Casimir inequalities for a spin-½ Heisenberg strip with four sites and one triangle per cell

Each cell n ∈ ℤ has spins aₙ, bₙ, cₙ and dₙ of length ½ (ħ = 1), and

H = Σₙ [2 aₙ·bₙ + aₙ·cₙ + bₙ·cₙ + cₙ·dₙ + dₙ·dₙ₊₁].

Bound the ground-state energy per cell, e, in exact rationals by adding angular momenta.

Bounds and percentage ranges are rounded outwards (lower ends down, upper ends up). The gap and percentages come from the printed bounds.

Averaged over n, let x = ⟨aₙ·bₙ⟩, y = ⟨aₙ·cₙ + bₙ·cₙ⟩/2, z = ⟨cₙ·dₙ⟩ and u = ⟨dₙ·dₙ₊₁⟩, so that e = 2x + 2y + z + u. A block here is two groups of spins, with one coupling inside each and one between them. The pairs in a group of total length A add up to [A(A + 1) − Σs(s + 1)]/2, and groups of lengths A ≥ B have a scalar product in [−B(A + 1), AB]. A block's lowest level, averaged over its images under the lattice's symmetries, is a linear inequality on the means, and a linear program combines these.

Single bonds give x ≥ −3/4, y ≥ −3/4, z ≥ −3/4 and u ≥ −3/4, so e ≥ −3/2 − 3/2 − 3/4 − 3/4 = −9/2 = −4.5.

Blocks of three spins:
- (a₁ + b₁ + c₁)² ≥ 3/4 (spin ½ or more) puts its three pairs' sum at or above (3/4 − 3×3/4)/2, so x + 2y ≥ −3/4 (the last optimum had −9/4).
- d₂·(d₁ + c₂) ≥ −½×(1 + 1), so z + u ≥ −1 (was −3/2).
Then e = x + (x + 2y) + (z + u) ≥ −3/4 − 3/4 − 1 = −5/2 = −2.5. An optimal point is x = −3/4, y = 0, z = −1/2, u = −1/2. Such blocks of four, five or six gain nothing in x, y, z and u alone.

All two-group blocks of up to six among nine consecutive spins (ordered a₁, b₁, c₁, d₁, a₂, …), with 18 unknowns, stay at −5/2.

From above, take products of blocks in which two groups at full length are coupled to their least total spin. The projection theorem gives the moments, and a bond between blocks has their product. Periods of 1 and 2 cells were searched.
- Single spins, repeated every two cells: point a₁, c₁, a₂, d₂ up and b₁, d₁, b₂, c₂ down. Then x = −1/4, y = (−2×1/4 + 2×1/4)/4 = 0, z = −1/4 and u = −1/4, so e ≤ −1.
- Pairs, repeated every cell: couple a₁ with b₁ to a singlet, so that ⟨a₁·b₁⟩ = −3/4; likewise c₁ with d₁. Then x = −3/4, y = 0, z = −3/4 and u = 0, so e ≤ −9/4 = −2.25.
- Up to five spins: nothing lower was found.

Numerically, weighted clusters of 13 spins certify e ≥ −2.372 (0.7 s for the best cluster tried), and a matrix-product state of bond dimension 32 certifies e ≤ −2.359 (1 s). The gap between the rational bounds −5/2 and −9/4 is 0.250, about 11% of |e| ≈ 2.359. By the numerical bounds, the rational lower bound's own error is 51 to 57% of that gap.

The matrix-product state has x = −0.750, y = 0.000, z = −0.637 and u = −0.222 (uncertified). Its excess over −5/2 is the sum of each inequality's slack times its multiplier:

inequality | slack | multiplier | product
x ≥ −3/4 | 0.000 | 1 | 0.000
x + 2y ≥ −3/4 | 0.000 | 1 | 0.000
z + u ≥ −1 | 0.141 | 1 | 0.141

These products, from the rounded means, add up to 0.141.

With coupling J on the y, z and u bonds, e = 2x + 2Jy + Jz + Ju. Other blocks then matter too:
- c₁·(a₁ + b₁ + d₁) ≥ −½×(3/2 + 1), so 2y + z ≥ −5/4.
- d₂·(d₁ + c₂ + d₃) ≥ −½×(3/2 + 1), so z + 2u ≥ −5/4.
- c₁·(a₁ + b₁) ≥ −½×(1 + 1), so y ≥ −1/2.

J | optimal x, y, z, u | e ≥
0 to 2 | −3/4, 0, −3/4, −1/4 | −3/2 − J
2 to 4 | −1/4, −1/4, −3/4, −1/4 | −1/2 − (3/2)J
4 to 8 | 1/4, −1/2, −1/4, −1/2 | 1/2 − (7/4)J